Delsarte–Yudin bounds for 77 particles on the sphere S³ with the Gaussian core exp(−6r²)

N = 77 classical particles lie on the unit sphere in ℝ⁴, and r is the chord between two. The energy E sums exp(−6r²) over all 2926 pairs, and E₀ is its minimum.

Bounds are rounded outwards (lower ones down, upper ones up). Gaps come from the printed bounds, and shares of the gap are rounded so that they add up.

With t = x·y = 1 − r²/2, a pair has f(t) = exp(12t − 12). The zonal polynomials of S³ are P₁ = t, P₂ = (4t² − 1)/3, P₃ = 2t³ − t, P₄ = (16t⁴ − 12t² + 1)/5, P₅ = (16t⁵ − 16t³ + 3t)/3, P₆ = (64t⁶ − 80t⁴ + 24t² − 1)/7, P₇ = 16t⁷ − 24t⁵ + 10t³ − t, … By the addition theorem, each structure factor S_k = 1 + (2/77) Σ_pairs P_k(t) is a sum of squares. For h = Σ c_k P_k,
E = 2964.5 c₀ − 38.5 h(1) + Σ_pairs (f − h) + 38.5 Σ_(k≥1) c_k S_k,
so E₀ ≥ 2964.5 c₀ − 38.5 h(1) if h ≤ f and c₁, c₂, … ≥ 0.

Where should h touch f? The uniform moments are ⟨t^j⟩ = 0, 1/4, 0, 1/8, 0, 5/64, 0, 7/128, 0, … If S₁ to S_m vanished, a particle's 76 partners would have Σ t^j = 77⟨t^j⟩ − 1 = −1, 73/4, −1, 69/8, −1, 321/64, −1, 411/128, −1, … up to j = m. Rule m, the Gauss or Radau quadrature for these sums, puts w partners at each root t of a polynomial. As f's derivatives are nonnegative, its Hermite interpolant there is an h ≤ f. Each has c_k ≥ 0, and proves E₀ ≥ 38.5 Σ w f. The last column is the rule's own 1 + Σ w P_(m+1)(t), which no real configuration can make negative. All entries are calculated from the unrounded t and w.
m | polynomial | t (w) | f(t) | lower bound | S_(m+1)
1 | 76t + 1 | −0.013 (76) | 5.247×10⁻⁶ | 0.01 | −24
2 | (t + 1)(100t − 23) | −1 (15.02), 0.230 (60.98) | 3.775×10⁻¹¹, 9.708×10⁻⁵ | 0.2 | −27
3 | 96t² + 4t − 23 | −0.511 (37.4), 0.469 (38.6) | 1.339×10⁻⁸, 0.001710 | 2.5 | −13
4 | (t + 1)(138t² − 38t − 23) | −1 (5.28), −0.293 (41.68), 0.569 (29.03) | 3.775×10⁻¹¹, 1.822×10⁻⁷, 0.005641 | 6.3 | −14
5 | 126t³ + 12t² − 59t − 2 | −0.717 (18.32), −0.034 (37.25), 0.656 (20.43) | 1.123×10⁻⁹, 4.098×10⁻⁶, 0.01607 | 12.64 | −8.2
6 | (t + 1)(912t³ − 222t² − 342t + 37) | −1 (2.4), −0.558 (24.13), 0.104 (33.09), 0.698 (16.38) | 3.775×10⁻¹¹, 7.562×10⁻⁹, 2.144×10⁻⁵, 0.02655 | 16.76 | −7.8
7 | 752t⁴ + 160t³ − 504t² − 60t + 37 | −0.822 (9.65), −0.353 (25.76), 0.233 (27.34), 0.729 (13.25) | 3.211×10⁻¹⁰, 8.880×10⁻⁸, 0.0001001, 0.03885 | 19.92 | −4.0
8 | (t + 1)(2960t⁴ − 224t³ − 1776t² + 84t + 111) | −1 (1.18), −0.716 (13.53), −0.242 (25.16), 0.292 (24.11), 0.741 (12.02) | 3.775×10⁻¹¹, 1.144×10⁻⁹, 3.368×10⁻⁷, 0.0002044, 0.04487 | 20.960 | −1.7
9 | 352t⁵ + 240t⁴ − 256t³ − 144t² + 30t + 9 | −0.912 (3.64), −0.633 (14.13), −0.192 (23.7), 0.311 (22.81), 0.744 (11.72) | 1.085×10⁻¹⁰, 3.088×10⁻⁹, 6.167×10⁻⁷, 0.0002556, 0.04639 | 21.157 | 4.5
At m = 10, the rule has a root outside (−1, 1). Rule 9 has S₁₁ = 6.7, S₁₂ = −3.4, S₁₃ = −1.8, S₁₄ = 2.2, S₁₅ = 0.27.

For an explicit h of degree 7, round the nodes to −0.8, −0.8, −0.35, −0.35, 0.25, 0.25, 0.75, 0.75 (doubled where h is tangent). Calculated unrounded and shown to 5 decimals (or to one digit where that would give 0), f's divided differences are
order 0: 4×10⁻¹⁰, 4×10⁻¹⁰, 9×10⁻⁸, 9×10⁻⁸, 0.00012, 0.00012, 0.04979, 0.04979
order 1: 5×10⁻⁹, 2×10⁻⁷, 1×10⁻⁶, 0.00021, 0.00148, 0.09933, 0.59744
order 2: 4×10⁻⁷, 2×10⁻⁶, 0.00034, 0.00213, 0.19569, 0.99624
order 3: 3×10⁻⁶, 0.00032, 0.00297, 0.17597, 1.60108
order 4: 0.0003, 0.00253, 0.15727, 1.29556
order 5: 0.00212, 0.09983, 1.03481
order 6: 0.06304, 0.60321
order 7: 0.34849
h = 4×10⁻¹⁰ + (5×10⁻⁹)(t + 0.8) + (4×10⁻⁷)(t + 0.8)² + (3×10⁻⁶)(t + 0.8)²(t + 0.35) + 0.0003(t + 0.8)²(t + 0.35)² + 0.00212(t + 0.8)²(t + 0.35)²(t − 0.25) + 0.06304(t + 0.8)²(t + 0.35)²(t − 0.25)² + 0.34849(t + 0.8)²(t + 0.35)²(t − 0.25)²(t − 0.75)
= −0.00099 + 0.00153t + 0.02629t² − 0.00998t³ − 0.20652t⁴ − 0.07782t⁵ + 0.42896t⁶ + 0.34849t⁷
= 0.01328 + 0.04845 P₁ + 0.08452 P₂ + 0.10857 P₃ + 0.10303 P₄ + 0.08342 P₅ + 0.04692 P₆ + 0.02178 P₇.
Here f − h = (t + 0.8)²(t + 0.35)²(t − 0.25)²(t − 0.75)² f⁽⁸⁾(ξ)/40320 ≥ 0, h(1) = 0.51 and E₀ ≥ 19.7.

Rule 9 violates S₁₂ ≥ 0. Linear programs go further, with h ≤ f proved in interval arithmetic.
degree | k > 9 held at S_k ≈ 0 | nearest shells t (w) with w ≥ 0.01, uncertified | lower bound | next S_k ≤ −0.002 (k ≤ 28) | seconds
12 | 12 | −0.176 (22.7), 0.314 (22.5), 0.744 (11.68) | 21.177 | S₁₃ = −4.7 | 0.09
13 | 12, 13 | −0.084 (15.16), 0.325 (21.23), 0.745 (11.57) | 21.222 | S₁₄ = −3.0 | 0.1
14 | 12, 13, 14 | 0.034 (10.66), 0.34 (19.25), 0.746 (11.47) | 21.255 | S₁₅ = −2.2 | 0.09
15 | 12, 13, 14, 15 | 0.125 (10.65), 0.357 (16.53), 0.747 (11.39) | 21.277 | S₁₉ = −1.1 | 0.1
28 | 12, 13, 14, 15, 19, 23, 24 | 0.148 (10.66), 0.361 (15.71), 0.747 (11.38) | 21.279 | – | 0.1

The best of 1000 numerical descents has, numerically, 25 kinds of site, with t from −1 to 0.788. Its verified energy gives 21.279 ≤ E₀ ≤ 21.582. Relative to the upper bound, the gap is 100% at degree 1, 99% at 2, 88% at 3, 71% at 4, 41% at 5, 22% at 6, 7.7% at 7, 2.9% at 8, 2.0% at 9, 1.9% at 12, 1.7% at 13, 1.5% at 14, 1.4% at 15 and 1.4% at 28.

Of the remaining gap of 0.303, Σ (f − h) supplies 34.8% (all shares are uncertified, and from unrounded values). Here the trial's pairs are assigned to the relaxed optimum's nearest shell in t, for the first 7 of 9:
r | partners, relaxed | partners, trial | share of gap
0.712 | 11.4 | 11.87 | 29.3%
1.130 | 15.7 | 15.66 | 4.5%
1.305 | 10.7 | 10.05 | 0.2%
1.505 | 2.91 | 6.62 | under 0.1%
1.579 | 17.4 | 13.48 | under 0.1%
1.718 | 5.18 | 6 | under 0.1%
1.830 | 5.28 | 1.95 | under 0.1%
The S_k supply 65.2%, with 22.3% from those that the next table leaves out. Forbidding P_k at degree 28 adds the last column to the relative gap. A 0 means zero within the solvers' tolerance.
k | c_k | relaxed S_k | trial S_k | share of gap | loss
1 | 0.0534 | 0 | 2.2×10⁻⁶ | under 0.1% | 99%
2 | 0.0945 | 0 | 0.00020 | 0.3% | 98%
7 | 0.0377 | 0 | 0.011 | 5.5% | 18%
8 | 0.0157 | 0 | 0.063 | 12.8% | 4.1%
9 | 0.00389 | 0 | 0.23 | 11.4% | 0.43%
10 | 0 | 6.2 | 6.4 | 0% | 0
11 | 0 | 1.8 | 0.16 | 0% | 0
12 | 0.00104 | 0 | 0.97 | 12.9% | 0.35%

No slack term can exceed the gap, so a ground state has every r ≥ 0.14 (by interval bounds on the last f − h; the trial's least is 0.651) and S₁ ≤ 0.303/(38.5c₁) ≤ 0.15, or |Σx| ≤ 3.4.